Is the CCSD density matrix that of any state? Disilane (H₃SiSiH₃) with Si1–H1 at 3 Å, (10e, 10o)

The model geometry is D3d, with these bond lengths in Å: Si1–Si2 2.35; Si1–H1, Si1–H2, Si1–H3, Si2–H4, Si2–H5, Si2–H6 1.49. Angle: H1–Si1–Si2 110°. Dihedrals: H1–Si1–Si2–H4 −60°, H2–Si1–Si2–H4 180°. From there Si1–H1 is set to 3 Å, the pieces moving rigidly. H is the Coulomb Hamiltonian of 10 electrons in the 10 natural orbitals of a ¹A′ CASSCF/cc-pVDZ solution, with 12 inner orbitals (10 a′, 2 a″) kept full. This finite model is defined by its integrals in double precision, and its lower bounds say nothing about the continuum.

Orbitals (Cs labels; main atomic weights):
1 (a′): σ(Si–H); H4/H6 1s 27%, H2/H3 1s 21%, Si1 3s 15%
2 (a′): σ(Si–H); H2/H3 1s 29%, H4/H6 1s 25%, Si1 3p 15%
3 (a″): σ(Si2–H4, Si2–H6); H4/H6 1s 46%, Si2 3p 36%
4 (a″): σ(Si1–H2, Si1–H3); H2/H3 1s 49%, Si1 3p 33%
5 (a′): σ(Si1–H1); H1 1s 53%, Si1 3p 38%
6 (a′): σ*(Si1–H1); H1 1s 46%, Si1 3p 41%
7 (a′): σ*(Si–Si, Si–H); H2/H3 1s 28%, H4/H6 1s 22%, Si1 3s 15%
8 (a′): σ*(Si–H); H4/H6 1s 23%, H2/H3 1s 17%, Si2 3s 16%
9 (a″): σ*(Si–H); Si1 3p 30%, H2/H3 1s 26%, Si2 3p 21%
10 (a″): σ*(Si–H); Si2 3p 32%, Si1 3p 24%, H4/H6 1s 21%

The determinant Φ with occupations |2222200000⟩ lies at −581.1612 hartree. E is H's lowest singlet eigenvalue, in millihartree (mEh) from there, and −E will be called the correlation energy. Which positivity conditions do the CCSD moments break, and does that take the CCSD energy below E?

Energy bounds are rounded outwards (lower ones down, upper ones up), and the Hartree–Fock, MP2, CCSD and CCSD(T) energies towards E. The bounds' gaps, and the percentages that follow, come from the printed numbers.

⟨H⟩ is linear in the one- and two-electron density matrices (the moments), so its minimum under conditions that every state obeys is a lower bound, here certified in interval arithmetic. The minimizing moments are called the optimum. With annihilators a, occupations n = a†a and their total N, ⟨B†B⟩ ≥ 0 for any linear combination B of monomials aa (D), a†a† (Q) or a†a (G). For aaa (T1) or a†aa (T2), the three-electron terms cancel in ⟨B†B + BB†⟩ ≥ 0. The moments are spin-invariant, and obey the sum rules ⟨X(N − 10)⟩ = ⟨XS_z⟩ = 0 for X = 1 or a†a.

Full CI (9,772 ¹A′ functions) gives a state Ψ with the leading weights |2222200000⟩ 0.765, |2222020000⟩ 0.194, |2121201010⟩ 0.0024, |1122201100⟩ 0.0022, |2211201100⟩ 0.0015, |2112200110⟩ 0.0015. Ψ proves E ≤ −133.527 and is numerically exact, so a lower bound's gap to that is its own slack. MP2, CCSD (iterated from the CISD amplitudes) and CCSD(T) are floating-point values for the same H, on the restricted Hartree–Fock solution that Φ relaxes to. Its HOMO–LUMO gap is 0.32 hartree. In mEh from Φ, it lies at −0.857, MP2 at −73.879, CCSD at −132.827 and CCSD(T) at −133.378.

The CCSD moments are symmetrized matrix elements between its left (Λ) and right states. They obey the sum rules and give its energy, but since the two states differ, squares need not be positive. Like the optima, they are uncertified. In this selection, n with no arrow counts both spins, and S is an orbital's spin.
rounded mean of | Ψ | CCSD | DQG+T1+T2 | DQG
n₁ | 1.984 | 1.984 | 1.984 | 1.980
n₂ | 1.981 | 1.981 | 1.981 | 1.978
n₃ | 1.978 | 1.979 | 1.978 | 1.978
n₄ | 1.975 | 1.976 | 1.975 | 1.974
n₅ | 1.595 | 1.600 | 1.595 | 1.597
n₆ | 0.406 | 0.401 | 0.406 | 0.406
n₇ | 0.025 | 0.024 | 0.025 | 0.025
n₈ | 0.021 | 0.020 | 0.021 | 0.021
n₉ | 0.020 | 0.020 | 0.020 | 0.023
n₁₀ | 0.015 | 0.015 | 0.015 | 0.017
a†₆↑a†₆↓a₅↓a₅↑ | −0.400 | −0.399 | −0.400 | −0.400
a†₇↑a†₇↓a₄↓a₄↑ | −0.038 | −0.037 | −0.038 | −0.046
a†₉↑a†₉↓a₄↓a₄↑ | −0.035 | −0.035 | −0.035 | −0.044
S₇·S₈ | −0.005 | −0.005 | −0.005 | −0.004
S₇·S₉ | −0.004 | −0.004 | −0.004 | −0.003

An eigenvalue is the least value of a condition's mean square over B with coefficients of norm 1. For the CCSD moments:
condition | eigenvalue | its operator B
D | −0.00031 | 0.42 a₇↓a₆↑ − 0.42 a₇↑a₆↓ + 0.37 a₆↓a₆↑ + 0.36 a₈↓a₆↑ − 0.36 a₈↑a₆↓ + …
Q | −0.00018 | 0.44 a†₂↑a†₅↓ − 0.44 a†₂↓a†₅↑ + 0.42 a†₅↑a†₅↓ − 0.33 a†₁↑a†₅↓ + 0.33 a†₁↓a†₅↑ + …
G | −0.00039 | 0.33 a†₅↑a₆↑ + 0.33 a†₅↓a₆↓ + 0.22 a†₅↑a₇↑ + 0.22 a†₅↓a₇↓ − 0.22 a†₄↑a₁₀↑ + …
T1 | −0.00004 | 0.64 a₆↑a₅↓a₅↑ + 0.26 a₉↑a₅↓a₄↑ + 0.25 a₁₀↑a₅↓a₄↑ + 0.23 a₈↑a₅↓a₅↑ + 0.23 a₇↑a₅↓a₅↑ + …
T2 | −0.0027 | 0.51 a†₅↓a₆↓a₆↑ − 0.47 n₆↑a₅↑ − 0.46 n₆↓a₅↑ + 0.36 n₅↓a₅↑ − 0.14 n₇↓a₅↑ + …

CCSD violates D, for example on orbitals 5 [σ(Si1–H1)], 6 [σ*(Si1–H1)] and 8 [σ*(Si–H)]. Take B₁ = a₅↓a₅↑, B₂ = a₆↓a₆↑ and B₃ = a₈↓a₆↑.
rounded mean of | Ψ | CCSD
B₁†B₁ = n₅↑n₅↓ | 0.796886 | 0.799354
B₂†B₂ = n₆↑n₆↓ | 0.201817 | 0.199551
B₃†B₃ = n₆↑n₈↓ | 0.002262 | 0.000195
B₁†B₂ = a†₅↑a†₅↓a₆↓a₆↑ | −0.400227 | −0.398914
B₁†B₃ = a†₅↑a†₅↓a₈↓a₆↑ | −0.003932 | −0.004834
B₂†B₃ = n₆↑a†₆↓a₈↓ | 0.001456 | 0.002081
For B = B₁ + 2B₂ + 3B₃, the last column gives ⟨B†B⟩ = 0.799354 + 4×0.199551 + 9×0.000195 − 4×0.398914 − 6×0.004834 + 12×0.002081 = −0.000375, against 0.017484 in Ψ.

CCSD violates Q, for example on orbitals 2 [σ(Si–H)], 5 [σ(Si1–H1)] and 6 [σ*(Si1–H1)]. Take B₁ = a†₆↑a†₆↓, B₂ = a†₅↑a†₅↓ and B₃ = a†₂↑a†₅↓.
rounded mean of | Ψ | CCSD
B₁†B₁ = (1−n₆↑)(1−n₆↓) = 1 − n₆↑ − n₆↓ + n₆↑n₆↓ | 0.795807 | 0.798340
B₂†B₂ = (1−n₅↑)(1−n₅↓) = 1 − n₅↑ − n₅↓ + n₅↑n₅↓ | 0.201720 | 0.199530
B₃†B₃ = (1−n₂↑)(1−n₅↓) = 1 − n₂↑ − n₅↓ + n₂↑n₅↓ | 0.001987 | 0.000129
B₁†B₂ = a₆↓a₆↑a†₅↑a†₅↓ = a†₅↑a†₅↓a₆↓a₆↑ | −0.400227 | −0.398914
B₁†B₃ = a₆↓a₆↑a†₂↑a†₅↓ = a†₂↑a†₅↓a₆↓a₆↑ | −0.002093 | −0.004077
B₂†B₃ = −(1 − n₅↓)a†₂↑a₅↑ | 0.000708 | 0.001828
For B = B₁ + 2B₂ + 2B₃, the last column gives ⟨B†B⟩ = 0.798340 + 4×0.199530 + 4×0.000129 − 4×0.398914 − 4×0.004077 + 8×0.001828 = −0.000364, against 0.007019 in Ψ.

The lower bounds L are:
conditions | L | gap over −E | seconds
DQ | −578.368 | 333% | 1.6
DQG | −138.592 | 3.8% | 1.7
DQG+T1 | −134.642 | 0.84% | 4.1
DQG+T1+T2 | −133.573 | 0.034% | 46
Each comes with an identity ⟨H⟩ − L = a sum of squares, which holds for any moments that obey the sum rules. Split by condition, the certificates found give, in mEh:
certificate | moments | D | Q | G | T1 | T2 | rounding | ⟨H⟩ − L
DQ | Ψ | 175.699 | 269.142 | – | – | – | 0.000 | 444.841
DQ | CCSD | 176.001 | 269.540 | – | – | – | 0.000 | 445.541
DQG | Ψ | 0.948 | 0.557 | 3.559 | – | – | 0.001 | 5.065
DQG | CCSD | 0.897 | 0.653 | 4.215 | – | – | 0.000 | 5.765
DQG+T1 | Ψ | 0.078 | 0.052 | 0.316 | 0.669 | – | 0.000 | 1.115
DQG+T1 | CCSD | 0.084 | 0.090 | 0.800 | 0.842 | – | −0.001 | 1.815
DQG+T1+T2 | Ψ | 0.001 | 0.003 | 0.005 | 0.004 | 0.032 | 0.001 | 0.046
DQG+T1+T2 | CCSD | 0.027 | 0.056 | 0.072 | 0.019 | 0.572 | 0.000 | 0.746

CCSD is at least 0.700 mEh above E (about 0.52% of −E), although no state has its moments. CCSD(T) is at least 0.149 mEh above E (about 0.11% of −E). MP2 is at least 59.648 mEh above E (about 45% of −E).